Two-sided bounds for a Dirac particle in the soft-core Coulomb potential

In the continuum in two dimensions (ħ = c = 1, unit mass), the radial Dirac equations are G′ + κG/r = (1 + E − V)F and F′ − κF/r = (1 − E + V)G, with V = −0.8/√(r² + 0.25). Bound the lowest level above −1 for κ = −1/2, κ = −3/2 and κ = 1/2. Errors are relative to the binding energy 1 − E.

Bounds are rounded outwards (lower ones down, upper ones up). Errors come from the printed numbers.

Eliminating F shows that Q = ∫[(G′ + κG/r)²/(1 + E − V) + (1 − E + V)G²] dr vanishes on an eigenfunction. Its denominator is positive for E > −1, as V ≤ 0. Completing the square with any guess y(r) for −F/G gives Q ≥ ∫(1 + y²)(L − E)G² dr, where L = V + (1 − y² + y′ − 2κy/r)/(1 + y²). So E ≥ inf L. Since Q falls as E rises, any G with Q < 0 at a trial energy under 1 puts a level below it (Talman's minimax). Averages are taken in G². From a simple start, and with coefficients from convex optimization, each step adds the term that does best and can be rounded and proved in interval arithmetic, with near ties going to the shorter formula. A few of the others, picked by rank, are compared with it, using unrounded and uncertified optima. The tables give L at a few radii, the lower bound's error, and the time to round and prove it. Errors are measured from the middle of a validated node count's interval.

Take κ = −1/2.
1. With y = 0.4, L = V + (0.84 + 0.4/r)/1.16 ≥ 0.273, tightest at r ≈ 0.58.
2. Adding r/√(1 + r²) removes 93% of the error. That gain would be 95% as large with r e^(−0.5r) and 53% with r e^(−r). With y = 0.04 + 0.448r/√(1 + r²), y′ + y/r = 0.04/r + 0.448(2 + r²)/(1 + r²)^(3/2) and L ≥ 0.502, tightest at r ≈ 0.31 and 1.7.
3. Adding r/(0.5 + r) removes 54% of the error. That gain would be 95% as large with r/(0.25 + r²) and 7.0% with r/(0.04 + r²). The constant drops out. With y = 0.3r/√(1 + r²) + 0.206r/(0.5 + r), y′ + y/r = 0.3(2 + r²)/(1 + r²)^(3/2) + 0.824(1 + r)/(1 + 2r)² and L ≥ 0.5109, tightest at r ≈ 0.44 and 1.4.
4. Adding r/√(0.04 + r²) removes 82% of the error. That gain would be 62% as large with r/(0.04 + r²) and 1.4% with r/(1 + r²). With y = 0.1r/√(1 + r²) + 0.56r/(0.5 + r) − 0.0986r/√(0.04 + r²), y′ + y/r = 0.1(2 + r²)/(1 + r²)^(3/2) + 2.24(1 + r)/(1 + 2r)² − 0.493(2 + 25r²)/(1 + 25r²)^(3/2) and L ≥ 0.5171, tightest at r ≈ 0.55 and 2.2.
A node count gives 0.518462 < E < 0.518463.
step | L(0.1) | L(0.49) | L(1.1) | L(2.1) | L(4) | error | time
1 | 2.603 | 0.285 | 0.376 | 0.518 | 0.612 | 51% | 20 ms
2 | 0.695 | 0.516 | 0.512 | 0.506 | 0.536 | 3.4% | 0.1 s
3 | 0.6414 | 0.5118 | 0.5125 | 0.5160 | 0.5389 | 1.6% | 0.1 s
4 | 0.5356 | 0.5173 | 0.5183 | 0.5171 | 0.5180 | 0.28% | 0.3 s
G = √r e^(−0.74r) has ⟨V⟩ ≈ −0.723354 and ⟨0.74²/(1.5264 − V)⟩ ≈ 0.249648, whose sum is below −0.4736, so E ≤ 0.5264 (1.6%). G = √r e^(−0.835√(r² + 0.16)) has ⟨V⟩ ≈ −0.7409785 and ⟨(0.835r/√(0.16 + r²))²/(1.51867 − V)⟩ ≈ 0.2596455, whose sum is below −0.48133, so E ≤ 0.51867 (0.043%). The Schrödinger equation gives about 0.52795, rest mass included, which these bounds exclude even without the node count.

Take κ = −3/2. As V ≥ −0.8/r, E ≥ √(1 − (0.8/1.5)²) ≥ 0.845 (12%).
1. With y = 0.27, L = V + (0.9271 + 0.81/r)/1.0729 ≥ 0.8523, tightest at r ≈ 2.5.
2. Adding r/√(1 + r²) removes 84% of the error. That gain would be 91% as large with e^(−r). With y = 0.066 + 0.199r/√(1 + r²), y′ + 3y/r = 0.198/r + 0.199(4 + 3r²)/(1 + r²)^(3/2) and L ≥ 0.8601, tightest at r ≈ 3.2.
3. Adding r/(0.04 + r²) removes 89% of the error. That gain would be 79% as large with r/√(25 + r²). With y = 0.187 + 0.0858r/√(1 + r²) − 0.0438r/(0.04 + r²), y′ + 3y/r = 0.561/r + 0.0858(4 + 3r²)/(1 + r²)^(3/2) − 2.19(2 + 25r²)/(1 + 25r²)² and L ≥ 0.86142, tightest at r ≈ 3.0.
A node count gives 0.8615864 < E < 0.8615865.
step | L(0.8) | L(1.9) | L(3.4) | L(5.7) | L(10) | error | time
1 | 0.9598 | 0.8543 | 0.8534 | 0.8567 | 0.8597 | 6.7% | 20 ms
2 | 0.8623 | 0.8622 | 0.8602 | 0.8617 | 0.8640 | 1.1% | 0.1 s
3 | 0.86183 | 0.86155 | 0.86143 | 0.86152 | 0.86158 | 0.12% | 0.2 s
G = r^(3/2) e^(−0.53r) has ⟨V⟩ ≈ −0.27073304 and ⟨0.53²/(1.86164 − V)⟩ ≈ 0.13237255, whose sum is below −0.13836, so E ≤ 0.86164 (0.039%).

Take κ = 1/2.
1. With y = −0.59/r + 0.2, y′ − y/r = 1.18/r² − 0.2/r and L ≥ 0.787, tightest at r ≈ 0 and 2.0.
2. Adding r/(1 + r) removes 97% of the error. That gain would be 97% as large with e^(−0.5r). With y = −0.53/r − 0.214 + 0.5183r/(1 + r), y′ − y/r = 1.06/r² + 0.214/r − 0.5183r/(1 + r)² and L ≥ 0.8288, tightest at r ≈ 0.61 and 3.1.
3. Adding e^(−2r) removes 73% of the error. That gain would be 99% as large with r/√(0.01 + r²). With y = −0.563/r − 0.169 + 0.47093r/(1 + r) + 0.0608e^(−2r), y′ − y/r = 1.126/r² + 0.169/r − 0.47093r/(1 + r)² − 0.0608(1/r + 2)e^(−2r) and L ≥ 0.82966, tightest at r ≈ 1.4 and 3.8.
A node count gives 0.829972 < E < 0.829973.
step | L(0.4) | L(1.3) | L(2.7) | L(4.6) | L(8) | error | time
1 | 1.131 | 0.816 | 0.796 | 0.829 | 0.862 | 25% | 70 ms
2 | 0.8359 | 0.8302 | 0.8289 | 0.8290 | 0.8295 | 0.69% | 0.2 s
3 | 0.82972 | 0.82967 | 0.82978 | 0.82972 | 0.83040 | 0.18% | 0.4 s
G = r^(3/2) e^(−0.67r) has ⟨V⟩ ≈ −0.3356525 and ⟨(2/r − 0.67)²/(1.83072 − V)⟩ ≈ 0.1663695, whose sum is below −0.16928, so E ≤ 0.83072 (0.44%). G = r^1.42 e^(−0.634r) has ⟨V⟩ ≈ −0.3345385 and ⟨(1.92/r − 0.634)²/(1.83042 − V)⟩ ≈ 0.1649574, whose sum is below −0.16958, so E ≤ 0.83042 (0.26%).

Without the node counts, the best bounds above put E(−3/2) − E(−1/2) between 0.3427 and 0.3446, and E(1/2) − E(−3/2) between −0.03198 and −0.03100, which fixes the sign of this spin–orbit splitting.